# What squares of pair operators can't prove: 4 electrons in 5 orbitals of the cation B=[NH2+]

The cation BH₃N⁺ (SMILES B=[NH2+]). It lies in the yz plane. Bond lengths in Å: B–N 1.29; B–H3 1.15. We keep 4 electrons in 5 localized RHF/cc-pVDZ orbitals, and freeze the other 10. Filled in the mean field: 1 = σ(B–H3), 2 = πx(B–N). Empty: 3 = py(B), 4 = πx*(B–N), 5 = σ*(B–H3).

H = Σ h_pq E_pq + ½ Σ (pq|rs) (E_pq E_rs − δ_qr E_ps), where E_pq = a†_p↑ a_q↑ + a†_p↓ a_q↓. It is defined by these rounded integrals, in units of 10 millihartree, with h_pq = h_qp and (pq|rs) = (qp|rs) = (rs|pq). Any others are zero.
h11 = −212, h22 = −187, h33 = −164, h44 = −158, h55 = −121, h15 = −6, h24 = −2
(11|11) = 65, (11|22) = 28, (11|33) = 43, (11|44) = 41, (11|55) = 62, (22|22) = 57, (22|33) = 36, (22|44) = 43, (22|55) = 28, (33|33) = 48, (33|44) = 42, (33|55) = 42, (44|44) = 46, (44|55) = 40, (55|55) = 65
(12|12) = 1, (13|13) = 5, (14|14) = 4, (15|15) = 14, (23|23) = 1, (24|24) = 10, (34|34) = 2, (35|35) = 3, (45|45) = 3
(11|15) = −3, (11|24) = 7, (22|15) = 5, (22|24) = −11, (33|15) = 8, (33|24) = 4, (44|15) = 7, (44|24) = 1, (55|15) = −7, (55|24) = 7
(12|14) = 1, (12|45) = 1, (13|35) = 3, (14|25) = 1, (14|45) = 3, (15|24) = 2, (23|34) = 1, (25|45) = 1

Proved bounds are rounded outwards, and gaps and percentages come from the printed numbers. Means, estimates and other approximate numbers below are rounded one at a time, so a list of them can miss its exact total in the last digit, and one that shows as zero may just be small.

A lower bound L on the lowest energy E of 4 electrons is proved by writing H − L as a sum of squares |A|² = A†A, plus terms that vanish for 4 electrons. Suppose that each A is a linear combination of annihilators and products of two annihilators, or is the adjoint of one. These are the D and Q conditions on the two-electron density matrix. How high can L be? It can't exceed the mean of H under any linear rule for taking means that gives 1 the mean 1, those vanishing terms the mean 0, and each such square a nonnegative mean, even if no state has those means. The aim is to build such a rule by hand, with as low an energy as possible, and then to find a square of another type that rules it out.

## How pairs couple

The mean-field determinant Φ = |22000⟩ has the energy −2·212 − 2·187 + 65 + 57 + 4·28 − 2·1 = −566. Let P_pp = a_p↓ a_p↑ and P_pq = a_q↓ a_p↑ + a_p↓ a_q↑ remove singlet pairs, and let R_pq = (√2 a_q↑ a_p↑, a_q↓ a_p↑ + a_q↑ a_p↓, √2 a_q↓ a_p↓) remove a triplet pair. Write P12 for P_pq with p = 1 and q = 2, and so on. Each of these operators with p ≠ q is √2 times a normalized one.

H moves a normalized pair from the filled orbitals i, j to the empty orbitals a, b with the amplitude (ia|jb) + (ib|ja) for a singlet and (ia|jb) − (ib|ja) for a triplet, except that each doubly occupied orbital brings a factor 1/√2. Where that factor occurs once, we use 0.7, which keeps the numbers rational and just shrinks that excitation by 1%.

| singlet from | to 33 | to 34 | to 35 | to 44 | to 45 | to 55 |
| --- | --- | --- | --- | --- | --- | --- |
| 11 | 5 | 0 | 0 | 4 | 0 | 14 |
| 12 | 0 | 0 | 0 | 0 | 3 | 0 |
| 22 | 1 | 0 | 0 | 10 | 0 | 0 |

| triplet from | to 34 | to 35 | to 45 |
| --- | --- | --- | --- |
| 12 | 0 | 0 | −1 |

## A density matrix that no state has

In a real state, each excitation with the amplitude t has to be paid for with a probability t² of being excited. But pair operators can't tell whether several excitations share the same probability. Choose some filled orbitals and as many empty ones, and let Ω be Φ with all the electrons of the first moved into the second. Match the pairs in the first set one-to-one with those in the second, singlets with singlets and triplets with triplets, and let χ be the sum of those pair excitations of Φ, each with the sign that lowers the energy. Then take means with
ρ = (|Φ⟩⟨Φ| + t |χ⟩⟨Φ| + t |Φ⟩⟨χ| + t² |Ω⟩⟨Ω|)/(1 + t²).
With two or more orbitals in each set, this isn't a positive operator. But if A removes two electrons, with the vectors of coefficients x on the chosen filled pairs and y on the chosen empty ones, then |AΦ| ≥ |x|, |AΩ| ≥ |y| and |⟨Aχ|AΦ⟩| ≤ |x||y|. So the mean of |A|² is at least (|x| − t|y|)²/(1 + t²) ≥ 0. The same holds if A adds two, with x and y exchanged, and operators that add or remove one electron don't see χ at all. With v = −⟨χ|H|Φ⟩, which is the sum of the sizes of the matched amplitudes with each triplet counted three times, and Δ for the energy of Ω above Φ, the mean of H lies (2tv − t²Δ)/(1 + t²) below that in Φ. The best t makes this √(Δ²/4 + v²) − Δ/2. Of the choices that empty just one orbital, the table has only the main ones.

| emptied | filled | v for the best matching | Δ | lowering |
| --- | --- | --- | --- | --- |
| 1 | 5 | 14 | 184 | 1.06 |
| 2 | 4 | 10 | 93 | 1.06 |
| 12 | 34 | 5 + 10 = 15 | 180 | 1.24 |
| 12 | 35 | 14 + 1 = 15 | 271 | 0.83 |
| 12 | 45 | 14 + 3 + 10 + 3·1 = 30 | 273 | 3.26 |

The best choice has Ω = |00022⟩ and
χ = (−P55†P11 − 0.5 P45†P12 − P44†P22 + 0.5 R45†·R12) Φ.
The best t is the unrounded lowering divided by v, so take t = 0.11. The mean of H is then −566 − 3.2967/1.0121 ≤ −569.25, and no proof from these squares can give a higher L.

For comparison, diagonalizing gives E ≈ −568.61, and solving the semidefinite program shows that the best such proof gives L ≈ −570.86 (both computed, not proved). So the true correlation energy is about 2.61, these squares allow 4.86, and ρ accounts for 28% of the difference.

## Looking for a square that it makes negative

The flaw in ρ is that one rare event, Ω, supports many excitations at once. An operator that undoes one electron's excitation can see that, because it meets every pair excitation that this electron is part of. So try squares of A + Σ c B, where A is E_ia, or the spin vector S_ia = ½ a_i† σ a_a with σ the Pauli matrices, and each B is an excitation E_bj or S_bj. Here i and j are among the orbitals that Ω empties, and a and b among those that it fills. Leaving out the factor 1/(1 + t²), the mean of |E_ia|² is 2t², from Ω, that of |E_bj|² is 2, from Φ, and that of E_ia†E_bj is t m, where m = ⟨χ|E_ai E_bj|Φ⟩. Different B have no cross terms. The best coefficients are therefore c = −t m/2, and leave (2 − Σ m²/2) t². For spin vectors, with m = ⟨χ|S_ai·S_bj|Φ⟩, each 2 becomes 1.5.

| A | m | lowest mean, divided by t² |
| --- | --- | --- |
| E15 | −2 with E51, −4 with E42 | −8.00 |
| E24 | −4 with E51, −2 with E42 | −8.00 |

The lowest mean is exactly zero for the other choices of A, which are E14, E25, S14, S15, S24 and S25.

So ρ fails the G condition. Take the square |E15 + 0.11 E51 + 0.22 E42|². Its values in Φ, between Φ and χ, and in Ω are 0.121, −1.1 and 2, so its mean is
(0.121 − 2.2 t + 2 t²)/(1 + t²) ≈ −0.096.
A square can't have a negative mean in any state, so no state, pure or mixed, has the one- and two-electron density matrices of ρ.

## What such squares add to the proof

A square can raise L only if it is negative under every rule that reaches L, and it stays useful in a tight proof only if it is nearly zero in the true ground state. These can pull apart, so beside each of the most negative ones, up to five in all, try the same operators with the coefficients that make it smallest in the ground state. The last column is the rise in the best L when that one square is allowed too (computed, not proved).

| operator to square | mean with ρ | mean in the ground state | rise in L |
| --- | --- | --- | --- |
| E15 + 0.11 E51 + 0.22 E42 | −0.096 | 0.084 | 0.00 |
| E15 + 0.07 E51 + 0.02 E42 | −0.013 | 0.001 | 0.58 |
| E24 + 0.22 E51 + 0.11 E42 | −0.096 | 0.085 | 0.00 |
| E24 + 0.02 E51 + 0.11 E42 | −0.017 | 0.004 | 0.20 |

## Result

It is proved that squares of pair operators alone can't give a bound above −569.25 for this Hamiltonian, which is about 6.4 millihartree below the computed E. With all the squares in the last table they would give about −570.14, and with every square of a one-electron operator (the full G condition) about −568.77.

# The same method for two N–H σ bonds and two lone pairs of the molecule CCC(N)ON

The molecule C₃H₁₀N₂O (SMILES CCC(N)ON, with its heavy atoms numbered from the left). Bond lengths in Å: N4–H13, N4–H14 1.01. We keep 8 electrons in 6 localized RHF/6-31G* orbitals, and freeze the other 42. Filled in the mean field: 1 = σ(N4–H13), 2 = σ(N4–H14), 3 = sp(N6), 4 = sp(N4). Empty: 5 = σ*(N4–H14), 6 = σ*(N4–H13). Only the repulsion integrals that round to at least 10 millihartree in size are kept, and the mean field of the others is included in h.

H = Σ h_pq E_pq + ½ Σ (pq|rs) (E_pq E_rs − δ_qr E_ps), where E_pq = a†_p↑ a_q↑ + a†_p↓ a_q↓. It is defined by these rounded integrals, in millihartree, with h_pq = h_qp and (pq|rs) = (qp|rs) = (rs|pq). Any others are zero.
h11 = −3857, h22 = −3942, h33 = −2454, h44 = −3556, h55 = −2862, h66 = −2784, h12 = −208, h13 = 3, h14 = −119, h15 = −26, h16 = −535, h23 = −17, h24 = −95, h25 = −478, h26 = −28, h34 = 11, h35 = 49, h45 = −4, h46 = −3, h56 = 14
(11|11) = 763, (11|22) = 480, (11|33) = 183, (11|44) = 524, (11|55) = 455, (11|66) = 682, (22|22) = 765, (22|33) = 223, (22|44) = 525, (22|55) = 680, (22|66) = 461, (33|33) = 747, (33|44) = 184, (33|55) = 227, (33|66) = 178, (44|44) = 700, (44|55) = 498, (44|66) = 502, (55|55) = 666, (55|66) = 438, (66|66) = 670
(12|12) = 23, (14|14) = 37, (15|15) = 21, (16|16) = 171, (24|24) = 37, (25|25) = 170, (26|26) = 22, (45|45) = 29, (46|46) = 30, (56|56) = 19
(11|12) = 27, (11|14) = 16, (11|16) = 46, (11|24) = −13, (11|25) = 118, (11|26) = 30, (11|35) = −11, (11|45) = −21, (11|46) = 31, (22|12) = 26, (22|14) = −13, (22|15) = 29, (22|16) = 119, (22|24) = 16, (22|25) = 48, (22|35) = −16, (22|45) = 30, (22|46) = −22, (33|16) = 12, (33|24) = −11, (33|25) = −16, (33|35) = 31, (44|14) = 36, (44|15) = −11, (44|16) = 135, (44|24) = 35, (44|25) = 135, (44|26) = −11, (44|35) = −12, (44|56) = −26, (55|12) = 15, (55|15) = 21, (55|16) = 115, (55|35) = −15, (55|45) = 24, (55|46) = −14, (66|12) = 16, (66|16) = 13, (66|25) = 116, (66|26) = 22, (66|35) = −11, (66|45) = −13, (66|46) = 24
(12|15) = 18, (12|16) = 10, (12|25) = 10, (12|26) = 19, (12|56) = 16, (14|16) = 14, (14|46) = 25, (15|26) = 15, (15|56) = 17, (16|25) = 58, (24|25) = 14, (24|45) = 25, (26|56) = 18

A lower bound L on the lowest energy E of 8 electrons is proved by writing H − L as a sum of squares |A|² = A†A, plus terms that vanish for 8 electrons. Suppose that each A is a linear combination of annihilators and products of two annihilators, or is the adjoint of one.

## How pairs couple

The mean-field determinant Φ = |222200⟩ has the energy −2·3857 − 2·3942 − 2·2454 − 2·3556 + 763 + 765 + 747 + 700 + 4·480 + 4·183 + 4·524 + 4·223 + 4·525 + 4·184 − 2·23 − 2·37 − 2·37 = −16361.

| singlet from | to 55 | to 56 | to 66 |
| --- | --- | --- | --- |
| 11 | 21 | 0 | 171 |
| 12 | 0 | 73 | 0 |
| 13 | 0 | 0 | 0 |
| 14 | 0 | 0 | 0 |
| 22 | 170 | 0 | 22 |
| 23 | 0 | 0 | 0 |
| 24 | 0 | 0 | 0 |
| 33 | 0 | 0 | 0 |
| 34 | 0 | 0 | 0 |
| 44 | 29 | 0 | 30 |

| triplet from | to 56 |
| --- | --- |
| 12 | −43 |
| 13 | 0 |
| 14 | 0 |
| 23 | 0 |
| 24 | 0 |
| 34 | 0 |

## A density matrix that no state has

Of the choices that empty just one orbital, the table has only the main ones.

| emptied | filled | v for the best matching | Δ | lowering |
| --- | --- | --- | --- | --- |
| 1 | 6 | 171 | 1885 | 15.4 |
| 2 | 5 | 170 | 1889 | 15.2 |
| 12 | 56 | 171 + 73 + 170 + 3·43 = 543 | 3784 | 76.4 |
| 13 | 56 | 171 | 4676 | 6.2 |
| 14 | 56 | 171 + 29 = 200 | 3531 | 11.3 |
| 23 | 56 | 170 | 4824 | 6.0 |
| 24 | 56 | 170 + 30 = 200 | 3523 | 11.3 |
| 34 | 56 | 30 | 4267 | 0.2 |

The best choice has Ω = |002222⟩ and
χ = (−P66†P11 − 0.5 P56†P12 − P55†P22 + 0.5 R56†·R12) Φ.
The best t is the unrounded lowering divided by v, so take t = 0.14. The mean of H is then −16361 − 77.8736/1.0196 ≤ −16437.3, and no proof from these squares can give a higher L.

For comparison, diagonalizing gives E ≈ −16397.2, and solving the semidefinite program shows that the best such proof gives L ≈ −16445.3 (both computed, not proved). So the true correlation energy is about 36.2, these squares allow 84.3, and ρ accounts for 83% of the difference.

## Looking for a square that it makes negative

| A | m | lowest mean, divided by t² |
| --- | --- | --- |
| E16 | −2 with E61, −4 with E52 | −8.00 |
| E25 | −4 with E61, −2 with E52 | −8.00 |

The lowest mean is exactly zero for the other choices of A, which are E15, E26, S15, S16, S25 and S26.

So ρ fails the G condition. Take the square |E16 + 0.14 E61 + 0.28 E52|². Its values in Φ, between Φ and χ, and in Ω are 0.196, −1.4 and 2, so its mean is
(0.196 − 2.8 t + 2 t²)/(1 + t²) ≈ −0.15.
A square can't have a negative mean in any state, so no state, pure or mixed, has the one- and two-electron density matrices of ρ.

## What such squares add to the proof

The last column is the rise in the best L when that one square is allowed too (computed, not proved).

| operator to square | mean with ρ | mean in the ground state | rise in L |
| --- | --- | --- | --- |
| E16 + 0.14 E61 + 0.28 E52 | −0.154 | 0.122 | 4.6 |
| E16 + 0.09 E61 + 0.04 E52 | −0.036 | 0.000 | 17.0 |
| E25 + 0.28 E61 + 0.14 E52 | −0.154 | 0.122 | 4.6 |
| E25 + 0.04 E61 + 0.09 E52 | −0.036 | 0.000 | 16.2 |

## Result

It is proved that squares of pair operators alone can't give a bound above −16437.3 for this Hamiltonian, which is about 40 millihartree below the computed E. With all the squares in the last table they would give about −16414.7, and with every square of a one-electron operator (the full G condition) about −16398.6.

# The same method for two N–H σ bonds and two lone pairs of the molecule CCC(N)ON with its N4–H14 bond stretched to 1.35 Å

The molecule C₃H₁₀N₂O (SMILES CCC(N)ON, with its heavy atoms numbered from the left), with its N4–H14 bond stretched from 1.01 to 1.35 Å. Bond lengths in Å: N4–H13 1.01. We keep 8 electrons in 6 localized RHF/6-31G* orbitals, and freeze the other 42. Filled in the mean field: 1 = σ(N4–H13), 2 = σ(N4–H14), 3 = sp(N6), 4 = sp(N4). Empty: 5 = σ*(N4–H14), 6 = σ*(N4–H13). Only the repulsion integrals that round to at least 10 millihartree in size are kept, and the mean field of the others is included in h.

H = Σ h_pq E_pq + ½ Σ (pq|rs) (E_pq E_rs − δ_qr E_ps), where E_pq = a†_p↑ a_q↑ + a†_p↓ a_q↓. It is defined by these rounded integrals, in millihartree, with h_pq = h_qp and (pq|rs) = (qp|rs) = (rs|pq). Any others are zero.
h11 = −3816, h22 = −3458, h33 = −2458, h44 = −3511, h55 = −2873, h66 = −2712, h12 = −160, h13 = 2, h14 = −177, h15 = −37, h16 = −506, h23 = −7, h24 = −126, h25 = −530, h26 = −8, h34 = 9, h35 = 58, h45 = −25, h46 = −23, h56 = 13
(11|11) = 770, (11|22) = 447, (11|33) = 184, (11|44) = 521, (11|55) = 434, (11|66) = 684, (22|22) = 622, (22|33) = 227, (22|44) = 480, (22|55) = 590, (22|66) = 422, (33|33) = 747, (33|44) = 182, (33|55) = 228, (33|66) = 178, (44|44) = 723, (44|55) = 472, (44|66) = 500, (55|55) = 611, (55|66) = 412, (66|66) = 670
(12|12) = 24, (14|14) = 35, (15|15) = 22, (16|16) = 171, (24|24) = 32, (25|25) = 176, (26|26) = 18, (45|45) = 30, (46|46) = 31, (56|56) = 18
(11|12) = 12, (11|14) = 17, (11|16) = 51, (11|24) = −12, (11|25) = 136, (11|26) = 26, (11|35) = −14, (11|45) = −16, (11|46) = 34, (22|12) = 33, (22|15) = 28, (22|16) = 99, (22|24) = 29, (22|25) = 39, (22|35) = −18, (22|45) = 29, (22|46) = −15, (33|16) = 12, (33|25) = −18, (33|35) = 35, (44|14) = 38, (44|15) = −10, (44|16) = 136, (44|23) = −10, (44|24) = 25, (44|25) = 152, (44|26) = −15, (44|35) = −15, (44|56) = −27, (55|12) = 22, (55|15) = 22, (55|16) = 104, (55|24) = 21, (55|35) = −18, (55|45) = 24, (55|46) = −10, (66|14) = 11, (66|16) = 13, (66|25) = 128, (66|26) = 20, (66|35) = −13, (66|46) = 27
(12|15) = 21, (12|16) = 14, (12|26) = 14, (12|56) = 16, (14|16) = 15, (14|46) = 24, (15|26) = 14, (15|56) = 17, (16|25) = 59, (24|45) = 28, (26|56) = 16

A lower bound L on the lowest energy E of 8 electrons is proved by writing H − L as a sum of squares |A|² = A†A, plus terms that vanish for 8 electrons. Suppose that each A is a linear combination of annihilators and products of two annihilators, or is the adjoint of one.

## How pairs couple

The mean-field determinant Φ = |222200⟩ has the energy −2·3816 − 2·3458 − 2·2458 − 2·3511 + 770 + 622 + 747 + 723 + 4·447 + 4·184 + 4·521 + 4·227 + 4·480 + 4·182 − 2·24 − 2·35 − 2·32 = −15642.

| singlet from | to 55 | to 56 | to 66 |
| --- | --- | --- | --- |
| 11 | 22 | 0 | 171 |
| 12 | 0 | 73 | 0 |
| 13 | 0 | 0 | 0 |
| 14 | 0 | 0 | 0 |
| 22 | 176 | 0 | 18 |
| 23 | 0 | 0 | 0 |
| 24 | 0 | 0 | 0 |
| 33 | 0 | 0 | 0 |
| 34 | 0 | 0 | 0 |
| 44 | 30 | 0 | 31 |

| triplet from | to 56 |
| --- | --- |
| 12 | −45 |
| 13 | 0 |
| 14 | 0 |
| 23 | 0 |
| 24 | 0 |
| 34 | 0 |

## A density matrix that no state has

Of the choices that empty just one orbital, the table has only the main ones.

| emptied | filled | v for the best matching | Δ | lowering |
| --- | --- | --- | --- | --- |
| 1 | 6 | 171 | 1920 | 15.1 |
| 2 | 5 | 176 | 1087 | 27.8 |
| 12 | 56 | 171 + 73 + 176 + 3·45 = 555 | 3015 | 98.9 |
| 13 | 56 | 171 | 4054 | 7.2 |
| 14 | 56 | 171 + 30 = 201 | 3094 | 13.0 |
| 23 | 56 | 176 | 4070 | 7.6 |
| 24 | 56 | 176 + 31 = 207 | 2780 | 15.3 |
| 34 | 56 | 31 | 3695 | 0.3 |

The best choice has Ω = |002222⟩ and
χ = (−P66†P11 − 0.5 P56†P12 − P55†P22 + 0.5 R56†·R12) Φ.
The best t is the unrounded lowering divided by v, so take t = 0.18. The mean of H is then −15642 − 102.114/1.0324 ≤ −15740.9, and no proof from these squares can give a higher L.

For comparison, diagonalizing gives E ≈ −15691.5, and solving the semidefinite program shows that the best such proof gives L ≈ −15748.8 (both computed, not proved). So the true correlation energy is about 49.5, these squares allow 106.8, and ρ accounts for 86% of the difference.

## Looking for a square that it makes negative

| A | m | lowest mean, divided by t² |
| --- | --- | --- |
| E16 | −2 with E61, −4 with E52 | −8.00 |
| E25 | −4 with E61, −2 with E52 | −8.00 |

The lowest mean is exactly zero for the other choices of A, which are E15, E26, S15, S16, S25 and S26.

So ρ fails the G condition. Take the square |E16 + 0.18 E61 + 0.36 E52|². Its values in Φ, between Φ and χ, and in Ω are 0.324, −1.8 and 2, so its mean is
(0.324 − 3.6 t + 2 t²)/(1 + t²) ≈ −0.25.
A square can't have a negative mean in any state, so no state, pure or mixed, has the one- and two-electron density matrices of ρ.

## What such squares add to the proof

The last column is the rise in the best L when that one square is allowed too (computed, not proved).

| operator to square | mean with ρ | mean in the ground state | rise in L |
| --- | --- | --- | --- |
| E16 + 0.18 E61 + 0.36 E52 | −0.251 | 0.214 | 6.6 |
| E16 + 0.09 E61 + 0.04 E52 | −0.037 | 0.000 | 15.3 |
| E25 + 0.36 E61 + 0.18 E52 | −0.251 | 0.203 | 6.6 |
| E25 + 0.04 E61 + 0.16 E52 | −0.052 | 0.001 | 16.3 |

## Result

It is proved that squares of pair operators alone can't give a bound above −15740.9 for this Hamiltonian, which is about 49 millihartree below the computed E. With all the squares in the last table they would give about −15717.5, and with every square of a one-electron operator (the full G condition) about −15693.5.

# The same method for two N–H σ bonds and two lone pairs of the molecule CCC(N)ON with its N4–H14 bond stretched to 2.30 Å

The molecule C₃H₁₀N₂O (SMILES CCC(N)ON, with its heavy atoms numbered from the left), with its N4–H14 bond stretched from 1.01 to 2.30 Å. Bond lengths in Å: N4–H13 1.01. We keep 8 electrons in 6 localized RHF/6-31G* orbitals, and freeze the other 42. Filled in the mean field: 1 = σ(N4–H13), 2 = σ(N4–H14), 3 = sp(N6), 4 = sp(N4). Empty: 5 = σ*(N4–H14), 6 = σ*(N4–H13). Only the repulsion integrals that round to at least 10 millihartree in size are kept, and the mean field of the others is included in h.

H = Σ h_pq E_pq + ½ Σ (pq|rs) (E_pq E_rs − δ_qr E_ps), where E_pq = a†_p↑ a_q↑ + a†_p↓ a_q↓. It is defined by these rounded integrals, in millihartree, with h_pq = h_qp and (pq|rs) = (qp|rs) = (rs|pq). Any others are zero.
h11 = −3709, h22 = −2714, h33 = −2452, h44 = −3456, h55 = −2690, h66 = −2588, h12 = −19, h13 = −2, h14 = −194, h15 = −26, h16 = −464, h23 = 14, h24 = −59, h25 = −658, h26 = −2, h34 = 2, h35 = 48, h45 = −38, h46 = −63, h56 = −3
(11|11) = 777, (11|22) = 375, (11|33) = 186, (11|44) = 517, (11|55) = 401, (11|66) = 685, (22|22) = 426, (22|33) = 222, (22|44) = 404, (22|55) = 447, (22|66) = 349, (33|33) = 750, (33|44) = 182, (33|55) = 218, (33|66) = 178, (44|44) = 756, (44|55) = 439, (44|66) = 496, (55|55) = 492, (55|66) = 373, (66|66) = 668
(12|12) = 24, (14|14) = 30, (15|15) = 26, (16|16) = 170, (24|24) = 32, (25|25) = 193, (26|26) = 12, (45|45) = 39, (46|46) = 33, (56|56) = 16
(11|12) = −12, (11|14) = 20, (11|16) = 56, (11|23) = −12, (11|25) = 173, (11|26) = 17, (11|35) = −16, (11|46) = 40, (22|12) = 15, (22|15) = 13, (22|16) = 70, (22|24) = 18, (22|25) = 16, (22|35) = −14, (22|45) = 19, (33|16) = 12, (33|25) = −11, (33|35) = 39, (44|14) = 33, (44|16) = 138, (44|23) = −13, (44|25) = 188, (44|26) = −10, (44|35) = −19, (44|56) = −20, (55|12) = 13, (55|14) = 13, (55|15) = 11, (55|16) = 91, (55|24) = 14, (55|25) = 16, (55|35) = −17, (55|45) = 18, (66|12) = −14, (66|14) = 11, (66|16) = 11, (66|23) = −10, (66|25) = 156, (66|26) = 16, (66|35) = −15, (66|46) = 32
(12|15) = 24, (12|16) = 12, (12|24) = 13, (12|26) = 10, (12|45) = 15, (12|56) = 15, (14|16) = 18, (14|46) = 23, (15|24) = 14, (15|26) = 13, (15|45) = 16, (15|56) = 17, (16|25) = 61, (16|26) = −11, (16|46) = −10, (23|25) = −12, (24|45) = 34, (26|56) = 13

A lower bound L on the lowest energy E of 8 electrons is proved by writing H − L as a sum of squares |A|² = A†A, plus terms that vanish for 8 electrons. Suppose that each A is a linear combination of annihilators and products of two annihilators, or is the adjoint of one.

## How pairs couple

The mean-field determinant Φ = |222200⟩ has the energy −2·3709 − 2·2714 − 2·2452 − 2·3456 + 777 + 426 + 750 + 756 + 4·375 + 4·186 + 4·517 + 4·222 + 4·404 + 4·182 − 2·24 − 2·30 − 2·32 = −14581.

| singlet from | to 55 | to 56 | to 66 |
| --- | --- | --- | --- |
| 11 | 26 | 0 | 170 |
| 12 | 0 | 74 | −15.4 |
| 13 | 0 | 0 | 0 |
| 14 | 22.4 | 0 | −14 |
| 22 | 193 | 0 | 12 |
| 23 | 0 | 0 | 0 |
| 24 | 0 | 0 | 0 |
| 33 | 0 | 0 | 0 |
| 34 | 0 | 0 | 0 |
| 44 | 39 | 0 | 33 |

| triplet from | to 56 |
| --- | --- |
| 12 | −48 |
| 13 | 0 |
| 14 | 0 |
| 23 | 0 |
| 24 | 0 |
| 34 | 0 |

## A density matrix that no state has

Of the choices that empty just one orbital, the table has only the main ones.

| emptied | filled | v for the best matching | Δ | lowering |
| --- | --- | --- | --- | --- |
| 2 | 5 | 193 | 324 | 90.0 |
| 12 | 56 | 170 + 74 + 193 + 3·48 = 581 | 2243 | 141.6 |
| 13 | 56 | 170 | 3409 | 8.5 |
| 14 | 56 | 170 + 39 = 209 | 2735 | 15.9 |
| 23 | 56 | 193 | 3404 | 10.9 |
| 24 | 56 | 193 + 33 = 226 | 2130 | 23.7 |
| 34 | 56 | 39 | 3180 | 0.5 |

The best choice has Ω = |002222⟩ and
χ = (−P66†P11 − 0.5 P56†P12 − P55†P22 + 0.5 R56†·R12) Φ.
The best t is the unrounded lowering divided by v, so take t = 0.24. The mean of H is then −14581 − 149.6832/1.0576 ≤ −14722.5, and no proof from these squares can give a higher L.

For comparison, diagonalizing gives E ≈ −14693.9, and solving the semidefinite program shows that the best such proof gives L ≈ −14757.3 (both computed, not proved). So the true correlation energy is about 112.9, these squares allow 176.3, and ρ accounts for 45% of the difference.

## Looking for a square that it makes negative

| A | m | lowest mean, divided by t² |
| --- | --- | --- |
| E16 | −2 with E61, −4 with E52 | −8.00 |
| E25 | −4 with E61, −2 with E52 | −8.00 |

The lowest mean is exactly zero for the other choices of A, which are E15, E26, S15, S16, S25 and S26.

So ρ fails the G condition. Take the square |E16 + 0.24 E61 + 0.48 E52|². Its values in Φ, between Φ and χ, and in Ω are 0.576, −2.4 and 2, so its mean is
(0.576 − 4.8 t + 2 t²)/(1 + t²) ≈ −0.44.
A square can't have a negative mean in any state, so no state, pure or mixed, has the one- and two-electron density matrices of ρ.

## What such squares add to the proof

The last column is the rise in the best L when that one square is allowed too (computed, not proved).

| operator to square | mean with ρ | mean in the ground state | rise in L |
| --- | --- | --- | --- |
| E16 + 0.24 E61 + 0.48 E52 | −0.436 | 0.372 | 8.0 |
| E16 + 0.09 E61 + 0.04 E52 | −0.027 | 0.001 | 2.1 |
| E25 + 0.48 E61 + 0.24 E52 | −0.436 | 0.500 | 0.9 |
| E25 + 0.02 E61 + 0.47 E52 | 0.064 | 0.009 | 0.1 |

## Result

It is proved that squares of pair operators alone can't give a bound above −14722.5 for this Hamiltonian, which is about 29 millihartree below the computed E. With all the squares in the last table they would give about −14746.0, and with every square of a one-electron operator (the full G condition) about −14697.2.